TM gap above band 2 of a rectangular photonic crystal of round rods, with plane group pg

Light in the plane of an infinite crystal obeys −∇²E = (2πν)² εE, for the field perpendicular to the plane, where ν is 1 over the vacuum wavelength. The cell is spanned by perpendicular vectors of lengths 1 and 1.5. With centres in fractional coordinates, ε = 16 in discs of radius 0.09 centred at (0.3, 0.2) and (0.7, 0.7); ε = 16 in discs of radius 0.13 centred at (0.2, 0.8) and (0.8, 0.3); and ε = 1 elsewhere. Bound max ν₂(k) and min ν₃(k) over the Brillouin zone.

Bounds, including that on |k|, are rounded outwards (lower ones down, upper ones up). So are the percentages that bound gap/midgap, which come from the printed bounds on ν.

Wave vectors are listed in the reciprocal basis, so exp(2πi G·r) is periodic for integers G = (h, j), and |G|² = h² + (4/9)j². The discs fill f = 2×π×0.09²/1.5 ≈ 0.03393 and 2×π×0.13²/1.5 ≈ 0.07079 of the cell. So ε has mean 2.571 and Fourier coefficients 15 × Σ f F S, where F = 2J₁(x)/x at x = 2π|G| × radius, and S is the mean of exp(−2πi G·r) over the centres. These are the first few, with each entry calculated from unrounded values:

G | G² | x | F | S | coefficient
(0, 1) | 4/9 | 0.38, 0.54 | 0.982, 0.963 | 0, 0 | 0
(1, 0) | 1 | 0.57, 0.82 | 0.961, 0.919 | −0.309, 0.309 | 0.150
(1, 1) | 13/9 | 0.68, 0.98 | 0.943, 0.884 | −0.905 − 0.294i, 0.905 − 0.294i | 0.415 − 0.417i
(0, 2) | 16/9 | 0.75, 1.09 | 0.931, 0.859 | −0.809 − 0.588i, −0.809 + 0.588i | −1.121 + 0.258i
(1, 2) | 25/9 | 0.94, 1.36 | 0.893, 0.786 | 0.25 + 0.182i, −0.25 + 0.182i | −0.095 + 0.234i
(2, 0) | 4 | 1.13, 1.63 | 0.848, 0.702 | −0.809, −0.809 | −0.952
(0, 3) | 4 | 1.13, 1.63 | 0.848, 0.702 | 0, 0 | 0

Write [g] for a function's matrix in the kept plane waves. Ritz's method, with [ε], gives upper bounds. By Cauchy–Schwarz, multiplication by a positive g is at least the operator that is [1/g]⁻¹ on those waves and 0 on the rest. Apply that to g = c − ε, with a constant c > 16. The omitted waves then decouple and see ε = c. So replacing [ε] by c − [1/g]⁻¹ gives lower bounds, so long as each omitted wave has |k + G|² ≥ cν².

Symmetry and time reversal leave 1/4 of the zone, a quadrilateral with corners Γ = (0, 0), Y = (0, 1/2), X = (1/2, 0) and S = (1/2, 1/2). There |k| ≤ 0.601, so c = (least omitted |G| − 0.601)²/0.47², rounded down, serves up to ν = 0.47. Where a coarse search puts the edges:

waves | next G² | c | ν₂ at (1/4, 0) | ν₃ at (1/2, 3/8) | time
15 | 4 | 8.86 | ≤ 0.338, no lower bound | ≤ 0.397, no lower bound | 4 ms
47 | 97/9 | 32.5 | [0.305, 0.321] | [0.346, 0.379] | 15 ms
133 | 256/9 | 101 | [0.3166, 0.3193] | [0.3697, 0.3731] | 71 ms
349 | 676/9 | 294 | [0.31848, 0.31898] | [0.37196, 0.37277] | 0.9 s

With 349 waves, the symmetry points and corners have:

k | vacuum ν² | ν₂ | ν₃
Γ | 0, 4/9 (×2) | [0.309, 0.310] | [0.421, 0.423]
Y | 1/9 (×2), 1 (×2) | [0.198, 0.199] | [0.436, 0.438]
X | 1/4 (×2), 25/36 (×4) | [0.285, 0.287] | [0.385, 0.386]
S | 13/36 (×4) | [0.297, 0.298] | [0.373, 0.375]

The quadratic form is convex in k. So on a triangle, the top Ritz value in the centre's two lowest states is greatest at a corner, and bounds ν₂ from above. Five triangles give ν₂ ≤ 0.3405:

corners | its ν there
Γ, Y, (1/4, 1/4) | 0.3405, 0.2236, 0.3004
Γ, (1/4, 0), (1/4, 1/4) | 0.3166, 0.3258, 0.3085
(1/4, 0), X, (1/4, 1/4) | 0.3261, 0.3221, 0.3207
(1/4, 1/4), Y, S | 0.3045, 0.2119, 0.3402
(1/4, 1/4), X, S | 0.3304, 0.3147, 0.3273

For ν₃, take the lower-bound form, replace it by its tangent in k at the centre, and add a large penalty, of rank two, on its own two lowest states there. The least eigenvalue is then at most ν₃², and concave in k, so it's least at a corner. Five triangles give ν₃ ≥ 0.3259:

corners | its ν there
Γ, Y, (1/4, 1/4) | 0.4044, 0.4255, 0.3962
Γ, (1/4, 0), (1/4, 1/4) | 0.4119, 0.3989, 0.3977
(1/4, 0), X, (1/4, 1/4) | 0.3974, 0.3526, 0.3871
(1/4, 1/4), Y, S | 0.4001, 0.4204, 0.3259
(1/4, 1/4), X, S | 0.3771, 0.3625, 0.3436

Now bisect the worst cell repeatedly, each half keeping its parent's bound if that is better.

triangles | max ν₂ ≤ | min ν₃ ≥ | gap/midgap ≥ | time
2 + 2 | 0.3550 | 0.2955 | not proved | 0.6 s
5 + 5 | 0.3405 | 0.3259 | not proved | 1.9 s
20 + 20 | 0.3228 | 0.3689 | 13.3% | 8.3 s
80 + 80 | 0.3200 | 0.3715 | 14.8% | 34 s

So 0.3200 < ν < 0.3715 has no TM mode. Conversely ν₂ ≥ 0.3195 at (19/64, 0) and ν₃ ≤ 0.3725 at (1/2, 7/16), which encloses both edges and limits the ratio to 15.4%. Before rounding, the cutoff's uncertainty in those two levels makes up 90% of the enclosures' combined width. Those two Ritz states hold 90% and 75% of their electric energy where ε = 16.

TE modes fill this gap: band 1 runs from 0 at Γ to above 0.469 at S.

With 147 waves and other sizes:

radius | max ν₂ | min ν₃
0.075, 0.115 | [0.341, 0.346] | [0.406, 0.413]
0.085, 0.125 | [0.323, 0.329] | [0.380, 0.386]
0.095, 0.135 | [0.309, 0.313] | [0.356, 0.362]
0.105, 0.145 | [0.296, 0.300] | [0.336, 0.341]

Raising ε anywhere lowers every frequency, so 0.329 < ν < 0.356 stays free of TM modes even if each radius errs independently by up to 0.005.